Ground-state bootstrap of a soft mode with three components

On the whole of ℝ³, with ħ = 1, H = ½(p_x² + p_y² + p_z²) + V and
  V = −(x² + y² + z²) − (x² + y² + z²)² + 0.25(x² + y² + z²)³.
Bound the ground energy E₀ on both sides.

Bounds, including derived ones, are rounded outwards (lower ones down, upper ones up). Widths, growth factors and percentages come from the printed numbers, and keep two significant digits.

Expanded, V = 0.25x⁶ + 0.75x⁴y² + 0.75x⁴z² + 0.75x²y⁴ + 1.5x²y²z² + 0.75x²z⁴ + 0.25y⁶ + 0.75y⁴z² + 0.75y²z⁴ + 0.25z⁶ − x⁴ − 2x²y² − 2x²z² − y⁴ − 2y²z² − z⁴ − x² − y² − z². The ground state is invariant under z → −z, y → −y, x → −x, (y, z) → (z, y) and (x, y) → (y, x). The partial derivatives of V are
  V_x = 1.5x⁵ + 3x³y² + 3x³z² + 1.5xy⁴ + 3xy²z² + 1.5xz⁴ − 4x³ − 4xy² − 4xz² − 2x
  V_y = 1.5x⁴y + 3x²y³ + 3x²yz² + 1.5y⁵ + 3y³z² + 1.5yz⁴ − 4x²y − 4y³ − 4yz² − 2y
  V_z = 1.5x⁴z + 3x²y²z + 3x²z³ + 1.5y⁴z + 3y²z³ + 1.5z⁵ − 4x²z − 4y²z − 4z³ − 2z
Stationarity, ⟨[H, O]⟩ = 0, gives
  O = xp_x: ⟨p_x²⟩ = 1.5⟨x⁶⟩ + 3⟨x⁴y²⟩ + 3⟨x⁴z²⟩ + 1.5⟨x²y⁴⟩ + 3⟨x²y²z²⟩ + 1.5⟨x²z⁴⟩ − 4⟨x⁴⟩ − 4⟨x²y²⟩ − 4⟨x²z²⟩ − 2⟨x²⟩
So E₀ = ⟨ε⟩, with ε = x⁶ + 3x⁴y² + 3x⁴z² + 3x²y⁴ + 6x²y²z² + 3x²z⁴ + y⁶ + 3y⁴z² + 3y²z⁴ + z⁶ − 3x⁴ − 6x²y² − 6x²z² − 3y⁴ − 6y²z² − 3z⁴ − 2x² − 2y² − 2z².

Every state has ⟨O†O⟩ ≥ 0, and the ground state also has ⟨O†[H, O]⟩ ≥ 0, as O cannot lower its energy. For O = ∂_x + W, with a polynomial W, these are ⟨P⟩ ≥ 0 and ⟨N⟩ ≥ 0, where
  P = xV_x + W² − W_x, N = ½V_xx − 2WV_x + 0.5|∇W|², and likewise in the other variables.

From below:
  O = ∂_x − 1.5x + 0.7x³ + 0.7xy² + 0.7xz²: P₁ = 1.99x⁶ + 3.98x⁴y² + 3.98x⁴z² + 1.99x²y⁴ + 3.98x²y²z² + 1.99x²z⁴ − 6.1x⁴ − 6.1x²y² − 6.1x²z² − 1.85x² − 0.7y² − 0.7z² + 1.5
  O = ∂_y − 1.5y + 0.7x²y + 0.7y³ + 0.7yz²: P₂ = 1.99x⁴y² + 3.98x²y⁴ + 3.98x²y²z² + 1.99y⁶ + 3.98y⁴z² + 1.99y²z⁴ − 6.1x²y² − 6.1y⁴ − 6.1y²z² − 0.7x² − 1.85y² − 0.7z² + 1.5
  O = ∂_z − 1.5z + 0.7x²z + 0.7y²z + 0.7z³: P₃ = 1.99x⁴z² + 3.98x²y²z² + 3.98x²z⁴ + 1.99y⁴z² + 3.98y²z⁴ + 1.99z⁶ − 6.1x²z² − 6.1y²z² − 6.1z⁴ − 0.7x² − 0.7y² − 1.85z² + 1.5
  ε − 0.5P₁ − 0.5P₂ − 0.5P₃ = 0.005x⁶ + 0.015x⁴y² + 0.015x⁴z² + 0.015x²y⁴ + 0.03x²y²z² + 0.015x²z⁴ + 0.005y⁶ + 0.015y⁴z² + 0.015y²z⁴ + 0.005z⁶ + 0.05x⁴ + 0.1x²y² + 0.1x²z² + 0.05y⁴ + 0.1y²z² + 0.05z⁴ − 0.375x² − 0.375y² − 0.375z² − 2.25
This equals −2.803 + Σ vᵀGv, where the positive pivots of G's Gaussian elimination show that it is a sum of squares:
  v = (z², y², x², 1), G = [0.07666, 0.07658, 0.07658, −0.205425; 0.07658, 0.07666, 0.07658, −0.205425; 0.07658, 0.07658, 0.07666, −0.205425; −0.205425, −0.205425, −0.205425, 0.553], pivots ≈ 0.077, 1.6×10⁻⁴, 1.2×10⁻⁴, 0.0021
  v = (xz², xy², x³, x), G = [0.005216, 0.005, 0.004892, −0.01329; 0.005, 0.005216, 0.004892, −0.01329; 0.004892, 0.004892, 0.005, −0.01333; −0.01329, −0.01329, −0.01333, 0.03585], pivots ≈ 0.0052, 4.2×10⁻⁴, 3.1×10⁻⁴, 1.2×10⁻⁴
  v = (yz², y³, x²y, y), G = [0.005216, 0.004892, 0.005, −0.01329; 0.004892, 0.005, 0.004892, −0.01333; 0.005, 0.004892, 0.005216, −0.01329; −0.01329, −0.01333, −0.01329, 0.03585], pivots ≈ 0.0052, 4.1×10⁻⁴, 3.2×10⁻⁴, 1.2×10⁻⁴
  v = (z³, y²z, x²z, z), G = [0.005, 0.004892, 0.004892, −0.01333; 0.004892, 0.005216, 0.005, −0.01329; 0.004892, 0.005, 0.005216, −0.01329; −0.01333, −0.01329, −0.01329, 0.03585], pivots ≈ 0.0050, 4.3×10⁻⁴, 3.2×10⁻⁴, 1.2×10⁻⁴
Hence E₀ ≥ −2.803.

From above:
  O = ∂_x + 1.6x: N₄ = −4.8x⁶ − 9.6x⁴y² − 9.6x⁴z² − 4.8x²y⁴ − 9.6x²y²z² − 4.8x²z⁴ + 16.55x⁴ + 17.3x²y² + 17.3x²z² + 0.75y⁴ + 1.5y²z² + 0.75z⁴ + 0.4x² − 2y² − 2z² + 0.28
  O = ∂_y + 1.6y: N₅ = −4.8x⁴y² − 9.6x²y⁴ − 9.6x²y²z² − 4.8y⁶ − 9.6y⁴z² − 4.8y²z⁴ + 0.75x⁴ + 17.3x²y² + 1.5x²z² + 16.55y⁴ + 17.3y²z² + 0.75z⁴ − 2x² + 0.4y² − 2z² + 0.28
  O = ∂_z + 1.6z: N₆ = −4.8x⁴z² − 9.6x²y²z² − 9.6x²z⁴ − 4.8y⁴z² − 9.6y²z⁴ − 4.8z⁶ + 0.75x⁴ + 1.5x²y² + 17.3x²z² + 0.75y⁴ + 17.3y²z² + 16.55z⁴ − 2x² − 2y² + 0.4z² + 0.28
  −ε − 0.26N₄ − 0.26N₅ − 0.26N₆ = 0.248x⁶ + 0.744x⁴y² + 0.744x⁴z² + 0.744x²y⁴ + 1.488x²y²z² + 0.744x²z⁴ + 0.248y⁶ + 0.744y⁴z² + 0.744y²z⁴ + 0.248z⁶ − 1.693x⁴ − 3.386x²y² − 3.386x²z² − 1.693y⁴ − 3.386y²z² − 1.693z⁴ + 2.936x² + 2.936y² + 2.936z² − 0.2184
This equals −0.2184 + Σ vᵀGv:
  v = (xz², xy², x³, x), G = [0.264, 0.244, 0.242, −0.843; 0.244, 0.264, 0.242, −0.843; 0.242, 0.242, 0.248, −0.8465; −0.843, −0.843, −0.8465, 2.936], pivots ≈ 0.26, 0.038, 0.017, 0.030
  v = (yz², y³, x²y, y), G = [0.264, 0.242, 0.25, −0.843; 0.242, 0.248, 0.24, −0.8465; 0.25, 0.24, 0.26, −0.85; −0.843, −0.8465, −0.85, 2.936], pivots ≈ 0.26, 0.026, 0.019, 0.012
  v = (z³, y²z, x²z, z), G = [0.248, 0.24, 0.24, −0.8465; 0.24, 0.26, 0.25, −0.85; 0.24, 0.25, 0.26, −0.85; −0.8465, −0.85, −0.85, 2.936], pivots ≈ 0.25, 0.028, 0.016, 0.0049
Hence E₀ ≤ 0.2184.

Give weight 1 to x, y and z and weight 3 to each momentum. Both conditions, for all O up to a total weight, and stationarity, for products of two such O, form a semidefinite program in the moments. Its least and greatest ⟨H⟩ bound E₀, and its duals are checked exactly. The width between the bounds is relative to the zero-point energy, E₀ − min V ≈ 2.56.

constraints | free moments | lower | upper | width | seconds
⟨V⟩ with position moments only | 6 | −5.2623 | none | — | 0.03
weight 3, without ⟨O†[H, O]⟩ ≥ 0 | 6 | −2.776 | none | — | 0.06
weight 3 (23 operators) | 8 | −2.776 | −0.28 | 0.98 | 0.08
weight 4 (47 operators) | 16 | −2.711 | −1.48 | 0.48 | 0.2
weight 5 (86 operators) | 26 | −2.7080 | −2.649 | 0.023 | 0.5
weight 6 (150 operators) | 40 | −2.69897 | −2.6899 | 0.0035 | 1
weight 7 (249 operators) | 61 | −2.69873927 | −2.6987339 | 2.1×10⁻⁶ | 3
weight 8 (393 operators) | 88 | −2.69873863 | −2.69873859 | 1.6×10⁻⁸ | 11

Trial states give E₀ ≤ −2.06 (Hartree product) and E₀ ≤ −2.698669 (34 oscillator states a variable). The bootstrap's upper bound passes the first at weight 5.

With constraints left out at weight 6, each bound's distance from the opposite end of the best interval, [−2.69873863, −2.69873859], grows by the factor in brackets:

restriction | lower | upper
momenta appear in no product | −2.711 (×53) | −0.56 (×240)
no O above weight 3 mixes variables | −2.719 (×88) | −0.41 (×260)
no O above weight 3 mixes three variables | −2.7003 (×6.7) | −2.50 (×22)
⟨O†[H, O]⟩ ≥ 0 only to weight 5, stationarity kept | −2.69897 (×1.0) | −2.672 (×3.0)
⟨O†O⟩ only to weight 5 | −2.7076 (×38) | −2.653 (×5.2)

The same constraints bound other means. The further columns are uncertified.

mean of | certified at weight 6 | a loose optimum at weight 3, without ⟨O†[H, O]⟩ ≥ 0 | Hartree product state
x² | [0.8394, 0.8495] | 0.96 | 0.71
x²y² | [0.5008, 0.5054] | 0.48 | 0.50
x⁴ | [1.502, 1.517] | 1.78 | 0.98
p_x² | [0.746, 0.764] | 0.94 | 0.66

O = x − 0.09x³ − 0.09xy² − 0.09xz² has zero mean, ⟨O[H, O]⟩ ≤ 0.2339 and ⟨O²⟩ ≥ 0.4558, so E₁ − E₀ ≤ 0.514 (diagonalization gives 0.484). The variance of x is at least 0.839, so the dipole sum rule makes its polarizability at least 4 × 0.839² ≥ 2.815. A Gaussian with variances 0.13, 0.33 and 0.33, centred at (1.3, 0, 0), gives E₀ ≤ −1.61, above the best upper bound by 43% of the zero-point energy.